A lower bound worked in full for bromoacetylene (HCCBr), (4e, 4o)

The model geometry is linear, with these bond lengths in Å: C1–C2 1.21; C2–Br 1.78; C1–H 1.07. H is the Coulomb Hamiltonian of 4 electrons in the 4 natural orbitals of a ¹A₁ CASSCF/cc-pVDZ solution, with 22 inner orbitals (13 a₁, 1 a₂, 4 b₁, 4 b₂) kept full.

Orbitals (C2v labels; main atomic weights):
1 (b₁), 2 (b₂): π(C1–C2); C1 2p 50%, C2 2p 49%
3 (b₁), 4 (b₂): π*(C1–C2); C1 2p 50%, C2 2p 48%

With E_pq = Σ_σ a†_pσ a_qσ, and leaving out the constant energy of the nuclei and inner orbitals, H = Σ h_pq E_pq + ½ Σ (pq|rs)(E_pq E_rs − δ_qr E_ps). The integrals below, rounded to whole millihartrees (mEh), define this finite model, whose lower bounds say nothing about the continuum. Those not related to them by permutation symmetry are zero.
h₁₁ = −1767, h₂₂ = −1767, h₃₃ = −1418, h₄₄ = −1418
(11|11) = 482, (22|22) = 482, (33|33) = 524, (44|44) = 524, (11|22) = 443, (11|33) = 489, (11|44) = 454, (22|33) = 454, (22|44) = 489, (33|44) = 483
(12|12) = 20, (13|13) = 140, (14|14) = 14, (23|23) = 14, (24|24) = 140, (34|34) = 21
(12|34) = 18, (13|24) = 113, (13|33) = −1, (13|44) = −1, (14|23) = 14, (24|33) = −1, (24|44) = −1

Enclose its lowest singlet energy E by a trial state and a certificate short enough to check.

Energy bounds are rounded outwards (lower ones down, upper ones up), and floors on eigenvalues and the certificate's constant are rounded down. Gaps come from the printed energies.

The determinant Φ with occupations |2200⟩ has E₀ = 2h₁₁ + 2h₂₂ + (11|11) + (22|22) + 4(11|22) − 2(12|12) = −4372. These orthogonal functions have its spin:
E₃₁E₄₂Φ, with squared norm 4 and coupling to Φ 4(13|24) − 2(14|23) = 424
E₃₁²Φ/2, with coupling to Φ (13|13) = 140, lies −2h₁₁ + 2h₃₃ − (11|11) + (33|33) − 4(11|22) + 4(22|33) + 2(12|12) − 2(23|23) = 796 above it
E₄₂²Φ/2, with coupling to Φ (24|24) = 140
E₃₁²E₄₂²Φ/4, with coupling to Φ 0
On Φ and these, H − E₀ has the lower triangle [0; 424, 4238; 140, 416, 796; 140, 416, 0, 796; 0, 424, 140, 140, 1638]. The coefficients 1, −0.07, −0.13, −0.13, 0.04 give E ≤ −4372 − 72.0122/1.055 ≤ −4440.25. Full CI, which is numerically exact, gives E ≤ −4442.340, so the correlation energy E₀ − E is 70.340 mEh.

On 4 electrons, H is a sum over pairs of K = (h + h′)/3 + v, where h and h′ act on the pair's two electrons and v is their repulsion. A singlet has on average 3 singlet and 3 triplet pairs. Each costs at least K's lowest eigenvalue for its spin (the D condition). The normalized pair 11 has 2×(−1767)/3 + 482 = −696.0, and 12 has (−1767 − 1767)/3 + 443 ± 20. Here are K's blocks, as rounded lower triangles, each with a floor on its eigenvalues that was proved by exact elimination.
Singlet 11, 13, 22, 24, 33, 44: [−696.0; 0, −432.7; 20.0, 0, −696.0; 0, 32.0, 0, −432.7; 140.0, −1.4, 14.0, 0, −421.3; 14.0, 0, 140.0, −1.4, 21.0, −421.3] ≥ −765.2
Singlet 12, 14, 23, 34: [−715.0; 0, −593.7; 0, 131.0, −593.7; 127.0, −1.0, −1.0, −441.3] ≥ −764.9
Triplet 12, 14, 23, 34: [−755.0; 0, −621.7; 0, −95.0, −621.7; 99.0, −1.0, 1.0, −483.3] ≥ −787.3
Triplet 13, 24: [−712.7; 4.0, −712.7] ≥ −716.7
So E ≥ −3×765.2 − 3×787.3 = −4657.5, a gap of 306% of the correlation energy.

Holes give the Q condition. The full shell has the Fock elements F₁₁ = −1767 + 482 + 2×443 − 20 + 2×489 − 140 + 2×454 − 14 = 1313, F₂₂ = −1767 + 482 + 2×443 − 20 + 2×454 − 14 + 2×489 − 140 = 1313, F₃₃ = −1418 + 524 + 2×489 − 140 + 2×454 − 14 + 2×483 − 21 = 1783, F₄₄ = −1418 + 524 + 2×454 − 14 + 2×489 − 140 + 2×483 − 21 = 1783, F₁₃ = −3 and F₂₄ = −3, and the energy tr(h + F) = −178. Its 4 holes have −F for h and the same repulsion, and form 3 singlet and 3 triplet pairs.
Singlet 11, 13, 22, 24, 33, 44: [−393.3; 1.4, −403.0; 20.0, 0, −393.3; 0, 32.0, 1.4, −403.0; 140.0, 0, 14.0, 0, −664.7; 14.0, 0, 140.0, 0, 21.0, −664.7] ≥ −735.1
Singlet 12, 14, 23, 34: [−412.3; 1.0, −564.0; 1.0, 131.0, −564.0; 127.0, 0, 0, −684.7] ≥ −734.8
Triplet 12, 14, 23, 34: [−452.3; 1.0, −592.0; −1.0, −95.0, −592.0; 99.0, 0, 0, −726.7] ≥ −758.7
Triplet 13, 24: [−683.0; 4.0, −683.0] ≥ −687.0
So E ≥ −178 − 3×735.1 − 3×758.7 = −4659.4, a gap of 309%.

Subtracting squares first does better. Let γ_pq = ⟨E_pq⟩ and Γ_pq,rs = Σ_στ ⟨a†_pσ a†_qτ a_sτ a_rσ⟩ = Γ_qp,sr = Γ_rs,pq in a real state, so that ⟨H⟩ = Σ h_pq γ_pq + ½ Σ (pr|qs) Γ_pq,rs. ‖B‖² is ⟨B†B⟩ summed over any spin components, P†_pq = a†_p↑a†_q↓ + a†_q↑a†_p↓ (one term if p = q), and σ_pq = a†_p σ a_q with Pauli's matrices.
s₁ = ‖E₁₃ + E₂₄ + 0.29E₃₁ + 0.29E₄₂‖² = 0.0841γ₁₁ + 0.0841γ₂₂ + γ₃₃ + γ₄₄ + 1.0841Γ₁₃,₃₁ + 1.0841Γ₂₄,₄₂ + 0.58Γ₁₁,₃₃ + 1.16Γ₁₂,₃₄ + 2.1682Γ₁₄,₃₂ + 0.58Γ₂₂,₄₄
s₂ = ‖P†₁₁ + P†₂₂ + 0.16P†₃₃ + 0.16P†₄₄‖² = 2.0512 − γ₁₁ − γ₂₂ − 0.0256γ₃₃ − 0.0256γ₄₄ + 0.5Γ₁₁,₁₁ + 0.5Γ₂₂,₂₂ + 0.0128Γ₃₃,₃₃ + 0.0128Γ₄₄,₄₄ + Γ₁₁,₂₂ + 0.16Γ₁₁,₃₃ + 0.16Γ₁₁,₄₄ + 0.16Γ₂₂,₃₃ + 0.16Γ₂₂,₄₄ + 0.0256Γ₃₃,₄₄
s₃ = ‖E₁₄ + E₂₃‖² = γ₃₃ + γ₄₄ + Γ₁₄,₄₁ + Γ₂₃,₃₂ + 2Γ₁₃,₄₂
s₄ = ‖σ₁₃ + σ₂₄ − 0.19σ₃₁ − 0.19σ₄₂‖² = 0.1083γ₁₁ + 0.1083γ₂₂ + 3γ₃₃ + 3γ₄₄ − 2.0722Γ₁₃,₁₃ − 1.0361Γ₁₃,₃₁ − 2.0722Γ₂₄,₂₄ − 1.0361Γ₂₄,₄₂ + 1.14Γ₁₁,₃₃ + 0.76Γ₁₂,₃₄ + 1.52Γ₁₂,₄₃ − 4.1444Γ₁₄,₂₃ − 2.0722Γ₁₄,₃₂ + 1.14Γ₂₂,₄₄
s₅ = ‖E₁₃ − E₂₄ + 0.03E₄₂ − 0.03E₃₁‖² = 0.0009γ₁₁ + 0.0009γ₂₂ + γ₃₃ + γ₄₄ + 1.0009Γ₁₃,₃₁ + 1.0009Γ₂₄,₄₂ − 0.06Γ₁₁,₃₃ + 0.12Γ₁₂,₃₄ − 2.0018Γ₁₄,₃₂ − 0.06Γ₂₂,₄₄
s₆ = ‖E₂₁ − E₁₂ + 0.87E₄₃ − 0.87E₃₄‖² = γ₁₁ + γ₂₂ + 0.7569γ₃₃ + 0.7569γ₄₄ + 2Γ₁₂,₂₁ + 1.5138Γ₃₄,₄₃ − 2Γ₁₁,₂₂ − 3.48Γ₁₃,₂₄ + 3.48Γ₁₄,₂₃ − 1.5138Γ₃₃,₄₄
s₇ = ‖E₁₂ + E₂₁ + 0.9E₃₄ + 0.9E₄₃‖² = γ₁₁ + γ₂₂ + 0.81γ₃₃ + 0.81γ₄₄ + 2Γ₁₂,₂₁ + 1.62Γ₃₄,₄₃ + 2Γ₁₁,₂₂ + 3.6Γ₁₃,₂₄ + 3.6Γ₁₄,₂₃ + 1.62Γ₃₃,₄₄
s₈ = ‖P†₂₂ − P†₁₁ + 0.12P†₄₄ − 0.12P†₃₃‖² = 2.0288 − γ₁₁ − γ₂₂ − 0.0144γ₃₃ − 0.0144γ₄₄ + 0.5Γ₁₁,₁₁ + 0.5Γ₂₂,₂₂ + 0.0072Γ₃₃,₃₃ + 0.0072Γ₄₄,₄₄ − Γ₁₁,₂₂ + 0.12Γ₁₁,₃₃ − 0.12Γ₁₁,₄₄ − 0.12Γ₂₂,₃₃ + 0.12Γ₂₂,₄₄ − 0.0144Γ₃₃,₄₄

In ⟨H⟩ − 174.5s₁ − 60s₂ − 49.5s₃ − 15.4s₄ − 61.1s₅ − 21s₆ − 7s₇ − 13s₈, these coefficients change:
constant: −2.0512×60 − 2.0288×13 ≥ −149.45
γ₁₁: −1767 − 0.0841×174.5 + 60 − 0.1083×15.4 − 0.0009×61.1 − 21 − 7 + 13 ≈ −1738.4
γ₂₂: −1767 − 0.0841×174.5 + 60 − 0.1083×15.4 − 0.0009×61.1 − 21 − 7 + 13 ≈ −1738.4
γ₃₃: −1418 − 174.5 + 0.0256×60 − 49.5 − 3×15.4 − 61.1 − 0.7569×21 − 0.81×7 + 0.0144×13 ≈ −1769.14
γ₄₄: −1418 − 174.5 + 0.0256×60 − 49.5 − 3×15.4 − 61.1 − 0.7569×21 − 0.81×7 + 0.0144×13 ≈ −1769.14
Γ₁₁,₁₁: 241 − 0.5×60 − 0.5×13 = 204.5
Γ₁₂,₂₁: 20 − 2×21 − 2×7 = −36
Γ₁₃,₁₃: 489 + 2.0722×15.4 ≈ 520.91
Γ₁₃,₃₁: 140 − 1.0841×174.5 + 1.0361×15.4 − 1.0009×61.1 ≈ −94.37
Γ₁₄,₄₁: 14 − 49.5 = −35.5
Γ₂₂,₂₂: 241 − 0.5×60 − 0.5×13 = 204.5
Γ₂₃,₃₂: 14 − 49.5 = −35.5
Γ₂₄,₂₄: 489 + 2.0722×15.4 ≈ 520.91
Γ₂₄,₄₂: 140 − 1.0841×174.5 + 1.0361×15.4 − 1.0009×61.1 ≈ −94.37
Γ₃₃,₃₃: 262 − 0.0128×60 − 0.0072×13 ≈ 261.14
Γ₃₄,₄₃: 21 − 1.5138×21 − 1.62×7 ≈ −22.13
Γ₄₄,₄₄: 262 − 0.0128×60 − 0.0072×13 ≈ 261.14
Γ₁₁,₂₂: 20 − 60 + 2×21 − 2×7 + 13 = 1
Γ₁₁,₃₃: 140 − 0.58×174.5 − 0.16×60 − 1.14×15.4 + 0.06×61.1 − 0.12×13 = 13.74
Γ₁₁,₄₄: 14 − 0.16×60 + 0.12×13 = 5.96
Γ₁₂,₃₄: 226 − 1.16×174.5 − 0.76×15.4 − 0.12×61.1 ≈ 4.54
Γ₁₂,₄₃: 28 − 1.52×15.4 ≈ 4.59
Γ₁₃,₂₄: 36 + 3.48×21 − 3.6×7 = 83.88
Γ₁₃,₄₂: 28 − 2×49.5 = −71
Γ₁₄,₂₃: 36 + 4.1444×15.4 − 3.48×21 − 3.6×7 ≈ 1.54
Γ₁₄,₃₂: 226 − 2.1682×174.5 + 2.0722×15.4 + 2.0018×61.1 ≈ 1.87
Γ₂₂,₃₃: 14 − 0.16×60 + 0.12×13 = 5.96
Γ₂₂,₄₄: 140 − 0.58×174.5 − 0.16×60 − 1.14×15.4 + 0.06×61.1 − 0.12×13 = 13.74
Γ₃₃,₄₄: 21 − 0.0256×60 + 1.5138×21 − 1.62×7 + 0.0144×13 ≈ 40.1
Sharing each, unrounded, among its equal moments gives new integrals, and a new K.
Singlet 11, 13, 22, 24, 33, 44: [−749.93; 0, −742.64; 1.00, 0, −749.93; 0, 6.44, 0, −742.64; 13.74, −1.41, 5.96, 0, −657.15; 5.96, 0, 13.74, −1.41, 40.10, −657.15] ≥ −752.06
Singlet 12, 14, 23, 34: [−751.93; 0, −750.68; 0, 1.71, −750.68; 4.57, −1.00, −1.00, −718.56] ≥ −752.56
Triplet 12, 14, 23, 34: [−679.93; 0, −679.68; 0, −0.16, −679.68; −0.02, −1.00, 1.00, −674.30] ≥ −679.94
Triplet 13, 24: [−553.89; 77.44, −553.89] ≥ −631.34
So E ≥ −149.45 − 3×752.56 − 3×679.94 = −4446.95, a gap of 6.6%, and with the short trial state −4446.95 ≤ E ≤ −4440.25.

What each square buys, with the weights optimized afresh each time:
square | E ≥ with those up to it | E ≥ with all but it
s₁ | −4484.4 | −4636.4
s₂ | −4455.7 | −4477.7
s₃ | −4454.4 | −4451.4
s₄ | −4452.4 | −4451.7
s₅ | −4451.1 | −4451.8
s₆ | −4449.2 | −4449.9
s₇ | −4446.7 | −4449.2
s₈ | −4445.7 | −4446.7

A semidefinite program over all squares of aa, a†a† and a†a (DQG) certifies −4444.56 (a gap of 3.2%, in 0.03 s). Adding T1 and T2′, the sums of two squares of cubic operators whose three-electron terms cancel, gives −4442.990 (a gap of 0.92%, in 0.08 s).